Bounds on the lowest ²Σ⁺ and ⁴Σ⁺ levels of LiHe₂H⁵⁺ (line with spacings R, 2R and R, R = 1.25 bohr)

Three electrons move in the continuum around fixed nuclei: Li, H, He(1) and He(2) lie on a line in that order, with spacings R, 2R and R, where R = 1.25. In atomic units Ĥ = h₁ + h₂ + h₃ + 1/r₁₂ + 1/r₁₃ + 1/r₂₃, with h = −∇²/2 − 3/r_Li − 1/r_H − 2/r_He(1) − 2/r_He(2). Energies omit the nuclear repulsion, 3/1.25 + 4/1.25 + 2/2.5 + 2/3.75 + 6/3.75 + 6/5 ≈ 9.733. The point group is C∞v, of whose rotations about the z axis only multiples of 45° are used to sort the states. In each of the sectors ²Σ⁺ (totally symmetric) and ⁴Σ⁺, the levels are E₀ ≤ E₁ ≤ …, with each multiplet counted once. Enclose E₀.

Bounds are rounded outwards (lower ones and ρ down, upper ones up). Percentage gaps come from the printed numbers.

The simplest bound unites the centres. With the hydrogen-like g_A = −∇²/2 − 8/r_A, h = (3/8)g_Li + (1/8)g_H + (1/4)g_He(1) + (1/4)g_He(2), so dropping the repulsion and filling each g's shells gives at least −72 for doublets (1s² 2s) and −48 for quartets (1s 2s 2p). The states of h below −1.56 are counted by the eigenvalues above 1 of its Birman–Schwinger kernel. Expanding that in 2024 Sturmians, with a bound on the rest, shows that eigenvalue number 24 is at most 0.977, so there are only 23: 9×σ + 5×π + 2×δ. Gaussian orbitals |i⟩ approximate those, and 2×π + 5×σ more allow for correlation. Bounds on their residuals prove h ≥ Σ eᵢ|i⟩⟨i| − 1.56(1 − P), where P projects on all 32. These are the main ones used below, with their radius about the centre of charge, their mean inverse distance from each kind of centre (which shows where they sit) and their e:

orbital | √⟨r²⟩ | ⟨1/r_Li⟩ | ⟨1/r_H⟩ | ⟨1/r_He(1)⟩ | ⟨1/r_He(2)⟩ | e
1σ | 2.36 | 2.97 | 0.84 | 0.27 | 0.20 | −6.265
2σ | 2.05 | 0.24 | 0.35 | 1.71 | 1.32 | −5.024
3σ | 2.27 | 0.28 | 0.44 | 1.16 | 1.48 | −3.846
4σ | 1.72 | 0.82 | 1.35 | 0.54 | 0.42 | −3.524
1π | 2.3 | 0.62 | 0.61 | 0.43 | 0.33 | −2.752
5σ | 2.5 | 0.54 | 0.62 | 0.60 | 0.38 | −2.471
1δ | 2.8 | 0.34 | 0.40 | 0.38 | 0.30 | −1.866

Without repulsion a configuration has its bare energy, the sum of its e. Bazley's projection restores part of the repulsion: by Cauchy–Schwarz, 1/r₁₂ is at least the operator that is (Q r₁₂ Q)⁻¹ on a set Q of orbital pairs and 0 elsewhere. One use of it is to split Ĥ into pairs, as half the sum of hᵢ + hⱼ + 2/rᵢⱼ. Each term is then above −10.805 (³Σ⁺) as a triplet and −10.805 (¹Σ⁺) as a singlet. That gives (3/4)(−10.805 − 10.805) ≥ −16.208 for doublets, which have on average 3/2 pairs of each kind, and (3/2)(−10.805) ≥ −16.208 for quartets, whose three pairs are all triplets. With the three projected repulsions kept together, a state with an electron outside P is only known to lie above the other two electrons' bound plus that electron's −1.56. That is a ceiling on the bounds, at −11.047 − 1.56 = −12.607 for doublets and −11.046 − 1.56 = −12.606 for quartets. With all pairs in Q, the sectors with the lowest bounds are:

sector | lowest configuration | bare | configurations | E₀ ≥
²Σ⁺ | (1σ)² 2σ | −6.265 − 6.265 − 5.024 = −17.554 | 1750 | −15.520
²Π | (1σ)² 1π | −6.265 − 6.265 − 2.752 = −15.282 | 2163 | −13.150
²Δ | (1σ)² 1δ | −6.265 − 6.265 − 1.866 = −14.396 | 1284 | ceiling
⁴Σ⁺ | 1σ 2σ 3σ | −6.265 − 5.024 − 3.846 = −15.135 | 714 | −13.983
⁴Π | 1σ 2σ 1π | −6.265 − 5.024 − 2.752 = −14.041 | 1008 | −12.934
⁴Δ | 1σ 2σ 1δ | −6.265 − 5.024 − 1.866 = −13.155 | 576 | ceiling

The next bare energies in ²Σ⁺ are (1σ)² 3σ at −16.376, 1σ (2σ)² at −16.313 and (1σ)² 4σ at −16.054. The next bare energies in ⁴Σ⁺ are 1σ 2σ 4σ at −14.813, 1σ 2σ 5σ at −13.760 and 1σ 3σ 4σ at −13.635. With Q limited to pairs of the lowest orbitals (33 s in all), the ceiling and the first two levels' bounds are:

orbitals | ²Σ⁺ ceiling | E₀ ≥ | E₁ ≥ | ⁴Σ⁺ ceiling | E₀ ≥ | E₁ ≥
2 | −12.735 | −15.725 | −15.022 | −12.612 | −14.899 | −14.577
3 | −12.734 | −15.718 | −14.913 | −12.608 | −14.573 | −14.073
4 | −12.711 | −15.690 | −14.901 | −12.607 | −14.025 | −13.658
8 | −12.708 | −15.686 | −14.895 | −12.607 | −14.025 | −13.658
11 | −12.677 | −15.655 | −14.873 | −12.607 | −14.010 | −13.600
23 | −12.668 | −15.645 | −14.864 | −12.607 | −14.001 | −13.595
27 | −12.644 | −15.622 | −14.842 | −12.606 | −13.992 | −13.585
32 | −12.607 | −15.520 | −14.822 | −12.606 | −13.983 | −13.565

For a normalized ψ of K symmetrized correlated Gaussians, λ = ⟨Ĥ⟩ is an upper bound and r = (Ĥ − λ)ψ is the residual. If λ < ρ ≤ E₁, then (Ĥ − E₀)(Ĥ − ρ) ≥ 0, which gives Temple's E₀ ≥ λ − ‖r‖²/(ρ − λ). Even with half its kinetic energy, h is certified to stay above −14. So with T the electrons' kinetic energy and any s > 0, Ĥ + c ≥ (T + s)/2 for c = 42 + s/2. Dividing the product by Ĥ + c discounts the residual's short wavelengths, and gives the weighted bound E₀ ≥ λ − μ(ρ + c)/(ρ − λ) for a certified μ ≥ 2⟨r|(T + s)⁻¹|r⟩. Both norms are rounded up far enough to cover the rounding of λ.

²Σ⁺ has ρ = −14.822, s = 10 and c = 47:

K | λ | ‖r‖² | μ | Temple's bound | weighted bound | seconds
4 | −15.028 | 40.4 | 0.503 | −211.2 | −93.599 | 0.3
8 | −15.210 | 27.2 | 0.206 | −85.4 | −32.295 | 0.6
16 | −15.303 | 18.2 | 0.0773 | −53.2 | −20.475 | 1.5
32 | −15.339 | 11.5 | 0.0231 | −37.6 | −16.777 | 3.7
64 | −15.349 | 5.93 | 0.00573 | −26.7 | −15.699 | 12
128 | −15.3515 | 2.86 | 0.00105 | −20.76 | −15.4154 | 41
256 | −15.3519 | 1.40 | 0.000219 | −18.00 | −15.3652 | 160

In the last row ρ − λ = 0.5299, so the weighted bound subtracts 0.000219·32.178/0.5299 ≤ 0.0133.

⁴Σ⁺ has ρ = −13.565, s = 10 and c = 47:

K | λ | ‖r‖² | μ | Temple's bound | weighted bound | seconds
4 | −13.598 | 33.1 | 0.467 | −1016.7 | −486.754 | 0.2
8 | −13.779 | 23.5 | 0.174 | −123.6 | −40.965 | 0.5
16 | −13.877 | 15.8 | 0.0834 | −64.6 | −22.815 | 1.2
32 | −13.917 | 11.9 | 0.0349 | −47.8 | −17.233 | 3.0
64 | −13.934 | 6.79 | 0.0120 | −32.4 | −15.022 | 11
128 | −13.939 | 3.44 | 0.00300 | −23.14 | −14.208 | 39
256 | −13.9411 | 1.72 | 0.000596 | −18.52 | −13.9941 | 160

In the last row ρ − λ = 0.3761, so the weighted bound subtracts 0.000596·33.435/0.3761 ≤ 0.0530.

Here are the lower bounds together. In brackets is each one's gap to the best upper bound, relative to the ionization energy (the ion's ground energy, from a separate trial function, less this level's upper bound: −11.034 + 15.351 = 4.317 for ²Σ⁺) and the mean electron repulsion (1.156 for ⁴Σ⁺).

method | ²Σ⁺ | ⁴Σ⁺
united centres | −72 (1312%) | −48 (2946%)
bare | −17.554 (51%) | −15.135 (103%)
pairs | −16.208 (20%) | −16.208 (196%)
Bazley, 32 orbitals | −15.520 (3.9%) | −13.983 (3.6%)
Temple | −18.00 (61%) | −18.52 (396%)
weighted | −15.3652 (0.31%) | −13.9941 (4.6%)
E₀ ∈ | [−15.3652, −15.3519] | [−13.983, −13.9411]

⁴Σ⁺ − ²Σ⁺ is in [1.3689, 1.4241], and the first row whose bound on ⁴Σ⁺ proves that order is "bare". Adding at least 9.733 for the centres puts ²Σ⁺ above −5.633, at least 3.589 above separated ground-state Li⁺ + He⁺ + He²⁺ + H⁺ (at most −(3 − 5/16)² − 2 ≤ −9.222, by a screened 1s² trial function). Adding at least 9.733 for the centres puts ⁴Σ⁺ above −4.250, at least 4.250 above separated ground-state Li²⁺ + He⁺ + He⁺ + H⁺ (−9/2 − 2 − 2 = −8.5). The lowest doublet is ²Σ⁺, as the same methods give ²Π ≥ −13.150 and at least −12.607 in every other sector. The lowest quartet is ⁴Σ⁺, as the same methods give ⁴Π ≥ −12.934 and at least −12.606 in every other sector. The last trial functions have these means, which are not bounds (Σ runs over the electrons or their pairs, and equivalent centres are averaged):

state | kinetic energy | r₁₂ | Σ1/rᵢⱼ | Σ1/r_Li | Σ1/r_H | Σ1/r_He(1) | Σ1/r_He(2)
²Σ⁺ | 9.270 | 3.14 | 2.024 | 5.534 | 2.071 | 2.175 | 1.811
⁴Σ⁺ | 9.008 | 3.42 | 1.156 | 3.490 | 1.600 | 3.044 | 2.973